Two strictly correlated electrons in a dome-shaped cloud with a Gaussian core

In continuous three-dimensional space, two electrons have a density ρ that is the sum of a part ∝ exp(−r²), holding 0.25, and a part ∝ (1 − r²/36)^(3/2) for r < 6, holding 1.75. Pairs at distance d repel with w = exp(−d/5)/d. V is the least mean repulsion of any plan, a joint distribution of the two positions with density ρ.

Bounds on the repulsion are rounded outwards (lower ones down, upper ones up). Gaps come from the printed numbers.

The distance is at most r₁ + r₂, with equality on opposite sides of the centre. Its mean is therefore at most ∫rρ ≈ 0.25·1.128 + 1.75·3.492 = 6.393, and as w is falling and convex, V ≥ w(∫rρ) ≥ 0.0435. Convexity also makes it best to match small radii with large ones, since swapping partners brings two distances closer together whenever one pair has both larger radii. With N(r) the mean number within r, the optimal plan has N(r₁) = t and N(r₂) = 2 − t, for t uniform in (0, 1). The two radii meet at r = 3.33.

To bound its energy, cut t into K equal slices. Since w is convex, a pair's mean repulsion in a slice is at least w at its mean distance (Jensen), and at most the chord of w there, drawn across all distances that the positions' ranges allow (w at the least, if they are unbounded). For K = 5, with the chords from unrounded radii:
t | inner radius | outer radius | mean distance | repulsion ≥ | ≤
0 to 0.2 | 0 to 1.22 | 4.90 to ∞ | 0.8416 + 5.242 | 0.0486 | 0.0767
0.2 to 0.4 | 1.22 to 1.88 | 4.45 to 4.90 | 1.552 + 4.662 | 0.0464 | 0.0476
0.4 to 0.6 | 1.88 to 2.47 | 4.06 to 4.45 | 2.19 + 4.25 | 0.0428 | 0.0437
0.6 to 0.8 | 2.47 to 2.93 | 3.70 to 4.06 | 2.71 + 3.88 | 0.0406 | 0.0412
0.8 to 1 | 2.93 to 3.33 | 3.33 to 3.70 | 3.13 + 3.52 | 0.0397 | 0.0403

Averaging over the slices, with the last upper bound standing for V in gap/V:
K | V ≥ | V ≤ | gap/V | time
1 | 0.0435 | 0.1544 | 254% | <0.01 s
2 | 0.0436 | 0.0723 | 66% | <0.01 s
5 | 0.04362 | 0.04990 | 14% | 0.01 s
20 | 0.04370 | 0.04445 | 1.7% | 0.04 s
100 | 0.043702 | 0.043776 | 0.17% | 0.2 s
500 | 0.0437026 | 0.0437105 | 0.018% | 1 s

The dual certificate is the Kantorovich potential u, with u′(r) = w′(r + f), where f is the partner's radius, and u(∞) = 0. Then u(r₁) + u(r₂) − w(d) is greatest on the plan, where it equals 0.1476, so V = ∫ρu − 0.1476. Uncertified values:
r | N(r) | f | w(r + f) | u(r) | u(f)
0.37 | 0.010 | 5.70 | 0.0489 | 0.1410 | 0.0556
0.66 | 0.050 | 5.41 | 0.0489 | 0.1358 | 0.0607
1.1 | 0.163 | 5.00 | 0.0484 | 0.1280 | 0.0681
1.6 | 0.315 | 4.62 | 0.0463 | 0.1194 | 0.0745
2 | 0.437 | 4.37 | 0.0439 | 0.1129 | 0.0786
2.5 | 0.613 | 4.038 | 0.0414 | 0.1054 | 0.0836
2.8 | 0.740 | 3.808 | 0.0404 | 0.1010 | 0.0870
3.1 | 0.882 | 3.55 | 0.0398 | 0.0968 | 0.0906
3.4 | 1.037 | 3.258 | 0.0397 | 0.0927 | 0.0946
3.9 | 1.311 | 2.684 | 0.0407 | 0.0856 | 0.1027
4.4 | 1.577 | 1.955 | 0.0441 | 0.0782 | 0.1136
5 | 1.837 | 1.10 | 0.0484 | 0.0681 | 0.1280